Ground state of a quantum graph with two independent loops and two Dirichlet ends

The wires are AB, CD, CE, DF, EG, GO of length 1; AC, DE, FG, FH, AO of length 2. On each, the Hamiltonian is −d²/dx². At an end marked O, ψ = 0. At the vertices A to H, ψ is continuous and its outgoing slopes add up to zero. Bound the lowest level λ₁.

Bounds are rounded outwards (lower ones down, upper ones up), and the tabulated energies are rounded up. Gaps come from the printed bounds.

The total length is 16, and cutting AB or FH would isolate a part from O, so rearrangement onto an interval with one free end gives λ₁ ≥ π²/1024 ≥ 0.00963.

The torsion function w solves −w″ = 1. Its vertex values, named after the vertices, obey Σ(own − neighbour's)/ℓ = Σℓ/2, summed over a vertex's wires, of lengths ℓ:

4A − 2B − C = 5
−2A + 2B = 1
−A + 5C − 2D − 2E = 4
−2C + 5D − E − 2F = 4
−2C − D + 5E − 2G = 4
−2D + 4F − G − H = 5
−2E − F + 5G = 4
−F + H = 2

So (A, B, C, D, E, F, G, H) = (1292, 1355, 1828, 1973, 1699, 2003, 1181, 2255)/126.

wire | ℓ | w, with x from the first end | maximum | ∫w | ∫w²
AB | 1 | 646/63 + x − x²/2 | 10.75 at B | 10.587 | 112.1
AC | 2 | 646/63 + 197x/63 − x²/2 | 14.51 at C | 178/7 | 326.4
CD | 1 | 914/63 + 104x/63 − x²/2 | 15.66 at D | 91/6 | 230.1
CE | 1 | 914/63 − 11x/21 − x²/2 | 14.51 at C | 14.079 | 198.3
DE | 2 | 1973/126 − 11x/126 − x²/2 | 15.66 at D | 626/21 | 445.1
DF | 1 | 1973/126 + 31x/42 − x²/2 | 15.93 at x = 31/42 | 571/36 | 251.6
EG | 1 | 1699/126 − 65x/18 − x²/2 | 13.48 at E | 11.512 | 133.9
FG | 2 | 2003/126 − 95x/42 − x²/2 | 15.90 at F | 25.937 | 343.5
FH | 2 | 2003/126 + 2x − x²/2 | 17.897 at H | 34.460 | 594.5
AO | 2 | 646/63 − 260x/63 − x²/2 | 10.25 at A | 10.921 | 77.2
GO | 1 | 1181/126 − 559x/63 − x²/2 | 9.373 at G | 4.770 | 30.1

For a positive function, the least value of −w″/w is a lower bound (Barta), so λ₁ ≥ 1/max w ≥ 0.05587. As a trial state, w gives λ₁ ≤ ∫w/∫w² ≈ 198.53/2742.8, at most 0.07239.

A bound on λ₂ comes from the trace of the Green function. Between vertices it is the inverse R of the conductance matrix, and 126R has the lower triangle

A: 172
B: 172 298
C: 92 92 184
D: 76 76 152 205
E: 68 68 136 137 169
F: 64 64 128 166 122 226
G: 40 40 80 88 92 94 106
H: 64 64 128 166 122 226 94 478

Setting ψ = 0 at all vertices lowers no level, and reduces Σ1/λₙ by T = Σℓ(Rᵤᵤ + Rᵤᵥ + Rᵥᵥ)/3 = (642 + 896 + 541 + 489 + 1022 + 597 + 367 + 852 + 1860 + 344 + 106)/378 = 1286/63. It leaves the lowest levels π²/4 and π²/4. So 1/λ₁ ≤ T + 4/π², or λ₁ ≥ 0.04803, and 1/λ₂ ≤ T + 8/π² − 1/0.07239, or λ₂ ≥ 0.134.

With more digits, the energy of w is 198.532/2742.82 ≈ 0.0723824, and its variance is 16/2742.82 − 0.0723824² ≈ 0.0005942. Temple's bound is 0.0723824 − 0.0005942/(0.134 − 0.0723824), so λ₁ ≥ 0.06273, above Barta's 0.05587. Each further step solves −v″ = w and replaces w by v. The table gives its energy and variance, and Temple's bound both with λ₂ ≥ 0.134 and with λ₂ ≥ 0.3, which an exact count of levels proves.

step | upper | variance | lower, with 0.134 | with 0.3 | smaller gap/upper | time so far
1 | 0.072383 | 0.0005942 | 0.06273 | 0.06977 | 3.6% | <1 ms
2 | 0.0716571 | 8.2×10⁻⁶ | 0.071525 | 0.071621 | 0.050% | 2 ms
3 | 0.071625101 | 4.35×10⁻⁷ | 0.0716181 | 0.0716231 | 0.0028% | 3 ms
4 | 0.07162332 | 2.45×10⁻⁸ | 0.07162292 | 0.07162321 | 0.00015% | 5 ms